Temple and Lehmann bounds for a Coulomb-plus-logarithmic potential for strangeonium in the s wave

In the continuum in three dimensions, H = −2∇² + V(r), in GeV and GeV⁻¹, for two quarks of mass 0.5, with V(r) = −0.1/r + 0.6 ln r. Bound the lowest level E with ℓ = 0, using N-term polynomials in r times r e^(−0.4r) or in r² times r e^(−0.05r²) as reduced radial functions. Errors are relative to the kinetic energy.

Bounds are rounded outwards (lower ones down, upper ones up), and Temple's parameter ρ is rounded down. Errors and the gap come from the printed numbers.

Temple's bound, E ≥ ⟨H⟩ − σ²/(ρ − ⟨H⟩) with σ² = ⟨H²⟩ − ⟨H⟩², follows from (H − E)(H − ρ) ≥ 0. It needs a ρ above ⟨H⟩ and no higher than the rest of this sector's spectrum. Interval arithmetic shows V ≥ 1.5775 − 3.16/r. That Coulomb potential, a constant plus 2[−b/r] with b = 1.58, adds 2[−b²/(2n + 2)²] to that constant for n nodes. It therefore has its second level at 1.5775 + 2[−(1.58/4)²] ≈ 1.2655, so take ρ = 1.26. For reference, node counting gives 0.949348415 < E < 0.949348417, with a kinetic energy near 0.320. The tables give the N-term Ritz upper bound, that state's variance and Temple bound, and Lehmann's lower bound. Brackets give errors from the middle of the node count's interval.

For u = r e^(−0.4r), Hu/u = 1.5/r − 0.32 + 0.6 ln r. ⟨1/r⟩ = 2/5 = 0.4 and ⟨ln r⟩ ≈ 1.145928, so ⟨H⟩ ≈ 0.967557. The square is 2.25/r² − 0.96/r + 0.1024 + 0.36 ln²(r) + 1.8 ln(r)/r − 0.384 ln r, so ⟨H²⟩ ≈ 0.7200000 − 0.3840000 + 0.1024000 + 0.6149105 + 0.4650681 − 0.4400363 ≈ 1.078342 and σ² ≈ 0.14218. Temple subtracts 0.14218/0.29244 ≈ 0.4862.
With u normalized and ru added, the matrices of 1, H and H² are S ≈ [[1, 3.75], [3.75, 18.75]], H ≈ [[0.967557, 3.62834], [3.62834, 21.0792]] and G ≈ [[1.07834, 3.11378], [3.11378, 26.2133]]. From the unrounded entries, Ritz's equation is λ² − 2.56178λ + 1.54250 ≈ 0. Lehmann's bound, the best Temple bound in the span, is the root below ρ of det(G − ρH − λ(H − ρS)), here λ² − 5.97599λ + 4.53280 ≈ 0.
N | Ritz | its σ² | its Temple bound | Lehmann
1 | 0.968 (5.8%) | 0.142 | 0.481 (146%) | 0.481 (146%)
2 | 0.968 (5.8%) | 0.142 | 0.481 (146%) | 0.891 (18%)
3 | 0.9537 (1.4%) | 0.0282 | 0.861 (28%) | 0.935 (4.5%)
4 | 0.94965 (0.094%) | 0.00162 | 0.9444 (1.5%) | 0.9481 (0.39%)
6 | 0.9493563 (0.0025%) | 0.0000551 | 0.94917 (0.056%) | 0.94920 (0.046%)
8 | 0.94934896 (0.00017%) | 0.000107 | 0.94900 (0.11%) | 0.94920 (0.046%)
At N = 8 (0.2 s), the Ritz state's innermost 1% of probability carries 98% of σ², and its outermost 1% carries under 1%. The node count's ρ = 1.45 would take Lehmann's bound to 0.949290 (0.018%).

For u = r e^(−0.05r²), Hu/u = −0.1/r + 0.6 − 0.02r² + 0.6 ln r. ⟨1/r⟩ = √10/(5√π) ≈ 0.3568248, ⟨r²⟩ = 15 and ⟨ln r⟩ ≈ 1.169538, so ⟨H⟩ ≈ 0.966040. The square is 0.01/r² − 0.12/r + 0.36 + 0.004r − 0.024r² + 0.0004r⁴ + 0.36 ln²(r) − 0.12 ln(r)/r + 0.72 ln r − 0.024r² ln r, so ⟨H²⟩ ≈ 0.0020000 − 0.0428190 + 0.3600000 + 0.0142730 − 0.3600000 + 0.1500000 + 0.5765467 − 0.0369393 + 0.8420670 − 0.5410335 ≈ 0.96409 and σ² ≈ 0.03086. Temple subtracts 0.03086/0.2940 ≈ 0.1050.
Adding r²u gives S ≈ [[1, 15], [15, 375]], H ≈ [[0.96604, 14.669], [14.669, 458.509]] and G ≈ [[0.964095, 14.8402], [14.8402, 609.137]]. From the unrounded entries, Ritz's equation is λ² − 2.53803λ + 1.51839 ≈ 0. Lehmann's is λ² − 2.64845λ + 1.53905 ≈ 0.
N | Ritz | its σ² | its Temple bound | Lehmann
1 | 0.967 (5.5%) | 0.0309 | 0.861 (28%) | 0.861 (28%)
2 | 0.966 (5.2%) | 0.0310 | 0.860 (28%) | 0.861 (28%)
3 | 0.9536 (1.3%) | 0.0169 | 0.898 (16%) | 0.905 (14%)
4 | 0.9527 (1.0%) | 0.0148 | 0.904 (14%) | 0.908 (13%)
6 | 0.9507 (0.42%) | 0.00942 | 0.920 (9.2%) | 0.922 (8.5%)
8 | 0.95001 (0.21%) | 0.00677 | 0.928 (6.7%) | 0.929 (6.4%)
At N = 8 (1.0 s), the Ritz state's innermost 1% of probability carries 61% of σ², and its outermost 1% carries 3%.

With ρ = 1.26, the tables give at best 0.94920 ≤ E ≤ 0.94934896, a gap of 0.047%.